Casimir bounds for Cr₄ as a butterfly

All 4 sites are Cr³⁺ (s = 3/2). H = Σ J Sᵢ·Sⱼ over 5 bonds (model values, cm⁻¹):
J = 12 on 1–2
J = 8 on 1–3, 1–4, 2–3, 2–4
Bound E₀, the lowest of its 256 energies, by splitting H into solvable pieces.

Bounds are rounded outwards (lower ones down, upper ones up). Gaps come from the printed bounds.

If H is a sum of pieces, E₀ is at least the sum of their lowest eigenvalues. S(A) sums the spins on the sites A, so S(A)² = Σ s(s+1) + 2Σ Sᵢ·Sⱼ. Two such spins of sizes a and b, coupled to c (written a ⊗ b → c), have S(A)·S(B) = [c(c+1) − a(a+1) − b(b+1)]/2. Images are under the 4 symmetries generated by (3 4) and (1 2).

Minimizing each bond, E₀ ≥ −12×(3/2)×(3/2 + 1) − 4×8×(3/2)×(3/2 + 1) = −165. That would need S₁·S(2,3,4) = −3×3.75 = −11.25, below its minimum −8.25.

A star is a site with some of its neighbours. A linear program shares the couplings among stars:
  6 S₁·S(2,3,4) ≥ −6×(3/2)×(9/2 + 1) = −49.5; likewise S₂·S(1,3,4)
  2 S₁·S(3,4) ≥ −2×(3/2)×(3 + 1) = −12; likewise S₂·S(3,4)
Pairs in several pieces get their full J: 2×6 = 12 on 1–2; 6 + 2 = 8 on 1–3 (and pairs equivalent by symmetry). So E₀ ≥ −2×49.5 − 2×12 = −123. No weights do better: ⟨Sᵢ·Sⱼ⟩ = −2.25 on 1–2; −3 on 1–3, 1–4, 2–3, 2–4 obeys all such inequalities at this energy. But it makes S(1,2,3)² = 11.25 + 2×(−2.25 − 2×3) = −5.25, below its minimum 0.75.

Adding triangles:
  3 S(1,2,3)² ≥ 3×(1/2)×(3/2) = 2.25; likewise S(1,2,4)²
  2 S₃·S(1,2) ≥ −2×(3/2)×(3 + 1) = −12; likewise S₄·S(1,2)
Pairs in several pieces get their full J: 2×6 = 12 on 1–2; 6 + 2 = 8 on 1–3 (and pairs equivalent by symmetry). Subtract the squares' s(s+1) terms, 18×3.75 = 67.5. So E₀ ≥ 2×2.25 − 2×12 − 67.5 = −87. Bicliques such as S(1,2)·S(3,4) gain nothing.

S(A)², S(B)² and S(A)·S(B) commute, so mixed pieces are solvable too, bonded or not:
  8 S(1,2)·S(3,4) + 6 S(1,2)² is least at 2 ⊗ 3 → 1: 8×(−8) + 6×6 = −28
Subtract the squares' s(s+1) terms, 12×3.75 = 45. So E₀ ≥ −28 − 45 = −73.

Any state's mean energy bounds E₀ from above. A collinear state with 3, 4 down frustrates 1–2 and gives −4×18 + 27 = −45. In a coupled state Sᵢ acts as gᵢS(A) (projection theorem), with g = 1 at first. Joining A to B adds the energy K times the product S(A)·S(B), where K = Σ J gᵢgⱼ over the bonds between them:
  Align S(3,4) to 3: g = 1/2.
  S₁ with S₂, 3/2 ⊗ 3/2 → 2: product (6 − 3.75 − 3.75)/2 = −0.75, K = 12, energy −9; g scales by 1/2 and 1/2.
  S(1,2) with S(3,4), 2 ⊗ 3 → 1: product (2 − 6 − 12)/2 = −8, K = 4×8×(1/2)×(1/2) = 8, energy −64.
So E₀ ≤ −9 − 64 = −73, with S = 1.

method | certified E₀ | relative gap to −73.000
5 bonds | ≥ −165.000 | 126%
+ 10 stars | ≥ −123.000 | 68%
+ 2 triangles | ≥ −87.000 | 19%
+ 1 biclique | ≥ −87.000 | 19%
1 piece as above | ≥ −73.000 | 0
SDP, ⟨O†O⟩ ≥ 0 for O linear in the spins (3 moments, <0.1 s) | ≥ −85.001 | 16%
SDP, O quadratic (12 moments, <0.1 s) | ≥ −73.275 | 0.38%
collinear | ≤ −45.000 | 38%
coupled | ≤ −73.000 | 0

The bounds meet: E₀ = −73 cm⁻¹ exactly, and the coupled state minimizes every piece of the last split at once.